Effective mass along ∇x from the ground state's density, in a body-centred cubic lattice with space group I4̄3m

In the infinite continuum, H = −∇² + (∇²√ρ)/√ρ has ground state √ρ, where

ρ = 1 + 0.4 C₁
C₁ = sin 2x sin y sin z + cyclic

For small k along ∇x the lowest band is φ|k|². Bound φ = m/m*, which is also a mean-field condensate's superfluid fraction at this density. “+ cyclic” adds the two images, under x → y → z → x, of all the terms before it in its sum.

Bounds are rounded outwards (lower ones down, upper ones up). Percentages come from the printed numbers.

For periodic u, the state √ρ exp(iκ(x + u)) has energy κ²J, where J = ⟨ρ|∇(x + u)|²⟩ is a mean over the cell. The best u is exact to order κ², so φ = min J. Subdividing the cell proves 0.22 ≤ ρ ≤ 1.78, so φ ≥ 0.22. By Cauchy–Schwarz, any conserved current also gives a lower bound. A uniform one gives φ ≥ 1/⟨1/ρ⟩ ≥ 0.92, and straight streamlines (Leggett) the mean of each line's harmonic mean, φ ≥ 0.92. At fixed x, ρ averages to 1, so no u(x) improves on φ ≤ 1.

Any u has a residual r = ∇·ρ∇(x + u), and correcting it would lower J by exactly ⟨r (−∇·ρ∇)⁻¹ r⟩. Replacing ρ there by its extremes puts the minimum between J − R/0.22 and J − R/1.78, where R = ⟨r (−∇²)⁻¹ r⟩. These 20 waves are needed, with −∇²f = tf:

wave | t | mean square
f₁ = cos 2x sin y sin z | 6 | 1/8
f₂ = cos x sin 2y sin z + cos x sin y sin 2z | 6 | 1/4
f₃ = sin x cos y + sin x cos z | 2 | 1/2
f₄ = sin 2x | 4 | 1/2
f₅ = sin 2x cos y cos z | 6 | 1/8
f₆ = sin x cos 2y cos z + sin x cos y cos 2z | 6 | 1/4
f₇ = sin 2x cos 2y + sin 2x cos 2z | 8 | 1/2
f₈ = sin 3x cos y + sin 3x cos z | 10 | 1/2
f₉ = sin x cos 3y + sin x cos 3z | 10 | 1/2
f₁₀ = sin 3x cos 2y cos z + sin 3x cos y cos 2z | 14 | 1/4
f₁₁ = sin 2x cos 3y cos z + sin 2x cos y cos 3z | 14 | 1/4
f₁₂ = sin x cos 3y cos 2z + sin x cos 2y cos 3z | 14 | 1/4
f₁₃ = sin 4x | 16 | 1/2
f₁₄ = sin 3x cos 3y + sin 3x cos 3z | 18 | 1/2
f₁₅ = sin 4x cos 2y + sin 4x cos 2z | 20 | 1/2
f₁₆ = sin 2x cos 4y + sin 2x cos 4z | 20 | 1/2
f₁₇ = sin 3x cos 3y cos 2z + sin 3x cos 2y cos 3z | 22 | 1/4
f₁₈ = sin 2x cos 3y cos 3z | 22 | 1/8
f₁₉ = sin 4x cos 2y cos 2z | 24 | 1/8
f₂₀ = sin 2x cos 4y cos 2z + sin 2x cos 2y cos 4z | 24 | 1/4

∇x·∇C₁ = 2 f₁ + f₂. So u = 0 has r = 0.8 f₁ + 0.4 f₂ and R = 0.8²×(1/8)/6 + 0.4²×(1/4)/6 ≈ 0.02000, giving 0.909 ≤ φ ≤ 0.989, which gains nothing from below. Next vary u in f₁ and f₂.

−∇·(C₁∇f₁) = −(1/8) f₃ + (3/8) f₆ + (5/8) f₈ + (5/8) f₉ − (7/8) f₁₀ − (7/8) f₁₂ + f₁₃ − (9/8) f₁₄ − (5/4) f₁₅ + (11/8) f₁₇ + (3/2) f₁₉
−∇·(C₁∇f₂) = (1/8) f₃ + (1/2) f₄ + (3/4) f₅ − (3/8) f₆ − (1/2) f₇ + (5/8) f₈ − (5/8) f₉ − (7/8) f₁₀ − (7/4) f₁₁ + (7/8) f₁₂ − (9/8) f₁₄ − (5/4) f₁₆ + (11/8) f₁₇ + (11/4) f₁₈ + (3/2) f₂₀

With coefficients c₁ and c₂, J = 1 − 0.2 c₁ − 0.2 c₂ + 0.75 c₁² + 1.5 c₂². Near its minimum, u = 0.13 f₁ + 0.07 f₂ has J ≈ 0.980025 and
r = 0.02 f₁ − 0.02 f₂ + 0.003 f₃ − 0.014 f₄ − 0.021 f₅ − 0.009 f₆ + 0.014 f₇ − 0.05 f₈ − 0.015 f₉ + 0.07 f₁₀ + 0.049 f₁₁ + 0.021 f₁₂ − 0.052 f₁₃ + 0.09 f₁₄ + 0.065 f₁₅ + 0.035 f₁₆ − 0.11 f₁₇ − 0.077 f₁₈ − 0.078 f₁₉ − 0.042 f₂₀.
Then R ≈ 0.001018 (its largest parts being 22% from f₁₄, 14% from f₁₇ and 12% from f₈), so 0.9753 ≤ φ ≤ 0.9795. The best u has the symmetry of ∇x·∇ρ, and all such waves up to a cutoff give:

symmetrized waves in u | J ≤ | φ ≥ | φ ≤ | width/(1 − φ) | time
7 with t ≤ 6 | 0.9800 | 0.9755 | 0.9795 | 19% | 1 ms
20 with t ≤ 14 | 0.9797 | 0.9764 | 0.9793 | 14% | 3 ms
47 with t ≤ 26 | 0.97890 | 0.97854 | 0.97886 | 1.5% | 6 ms
109 with t ≤ 50 | 0.978807 | 0.978766 | 0.978802 | 0.17% | 2 ms
242 with t ≤ 88 | 0.9787953 | 0.9787912 | 0.9787948 | 0.017% | 16 ms
541 with t ≤ 152 | 0.97879398 | 0.97879381 | 0.97879396 | 0.00071% | 62 ms

So 1.02166547 ≤ m*/m ≤ 1.02166564. Second order in ρ − 1 gives 1 − 0.02000, which is provably too high, by about 5.7% of 1 − φ.

Changing the modulation gives:

ρ | second order | certified φ
1 + 0.2 C₁ | 0.9950 | [0.9949, 0.9950]